Two unequal rooms joined by one door

The hard box 0 < x < 17, 0 < y < 6 has a thin hard wall at x = 9, open for 1 < y < 2. Bound the lowest levels of the continuum −∇².

Bounds, including those on the lowest level's shift, are rounded outwards (lower ones down, upper ones up). Gaps, percentages and the shift come from the printed numbers.

Without the wall, the first levels are 325π²/10404 = 0.3083 and 433π²/10404 = 0.4108. With the door shut, the first is 13π²/324 = 0.39600265. At energy E, the mode sin qy with q = mπ/6 has κ = √(q² − E), and with unit value at the wall and zero at both ends, its slope drops there by D = κ(coth 9κ + coth 8κ).

Weinstein's method lowers the levels by relaxing ψ = 0 on the wall to the single condition ∫gψ dy = 0. Take g = 1 on (0, 0.75), 7 on (0.75, 1), 12 on (2, 2.25) and 4 on (2.25, 6), so that G = ∫g sin qy dy = [1 + 6 cos(3q/4) − 7 cos(q) + 12 cos(2q) − 8 cos(9q/4) − 4 cos(6q)]/q. At E = 0.393:

m | κ | D | G | G²/D ≤
1 | 0.344738i | −9.700 | 14.1705 | −20.70
2 | 0.8388 | 1.678 | −2.483 | 3.68
3 | 1.4403 | 2.881 | 1.711 | 1.02
4 | 1.9984 | 3.997 | −2.626 | 1.73
5 | 2.542 | 5.084 | 2.817 | 1.57
6 | 3.0784 | 6.157 | 1.942 | 0.62
7 | 3.611 | 7.222 | 3.978 | 2.20
8 | 4.1416 | 8.283 | −0.836 | 0.09
9 | 4.6705 | 9.341 | −2.012 | 0.44
10 | 5.1983 | 10.397 | −4.2780 | 1.77

The later terms add at most 2.40, for a total of at most −5.18. A negative total means that the constraint removes the one level below E, so λ₁ ≥ 0.393. From above, let ψ solve −∇²ψ = Eψ in each room. Across the door it is piecewise linear, with 0 at the ends and 1 at 1.5. Its transform is F = [−2 sin(q) + 4 sin(3q/2) − 2 sin(2q)]/q². At E = 0.396:

m | κ | D | F | F²D ≤
1 | 0.3490620607i | −10235 | 0.3515 | −1264
2 | 0.8370 | 1.674 | 0.489 | 1
3 | 1.439 | 2.878 | 0.336 | 1
5 | 2.541 | 5.082 | −0.306 | 1
6 | 3.078 | 6.156 | −0.405 | 2
7 | 3.611 | 7.222 | −0.265 | 1
9 | 4.670 | 9.340 | 0.217 | 1
10 | 5.198 | 10.40 | 0.272 | 1
11 | 5.725 | 11.45 | 0.168 | 1
13 | 6.778 | 13.56 | −0.120 | 1

The modes that the table skips have F = 0. The later terms add at most 1, for a total of at most −1253. This has the sign of ∫|∇ψ|² − Eψ², so λ₁ ≤ 0.396. With several functions of each kind the sums become matrices, whose negative eigenvalues count the levels. The first row below starts afresh, with a constant g on each piece of wall and a single hat function in each door, and later rows subdivide these, most finely near the wall's tips.

functions g, ψ | λ₁ | λ₂ | λ₃ | λ₄ | λ₁'s gap/shift | time
2, 1 | 0.3922 to 0.3954 | 0.4241 to 0.4275 | 0.743 to 0.759 | 0.869 to 0.888 | 334% | 0.1 s
7, 3 | 0.39473 to 0.39518 | 0.4267 to 0.4273 | 0.7562 to 0.7581 | 0.8839 to 0.8863 | 47% | 0.2 s
14, 7 | 0.394989 to 0.395073 | 0.4270 to 0.4272 | 0.7572 to 0.7577 | 0.8851 to 0.8857 | 8.8% | 0.3 s
28, 17 | 0.3950353 to 0.3950431 | 0.4270 to 0.4271 | 0.7574 to 0.7576 | 0.8854 to 0.8855 | 0.81% | 0.4 s

The shift of λ₁ from the shut room is 0.0009595 to 0.0009674, and the table divides by the first. That is 1.1% of what removing the wall would give, with 17% of it open.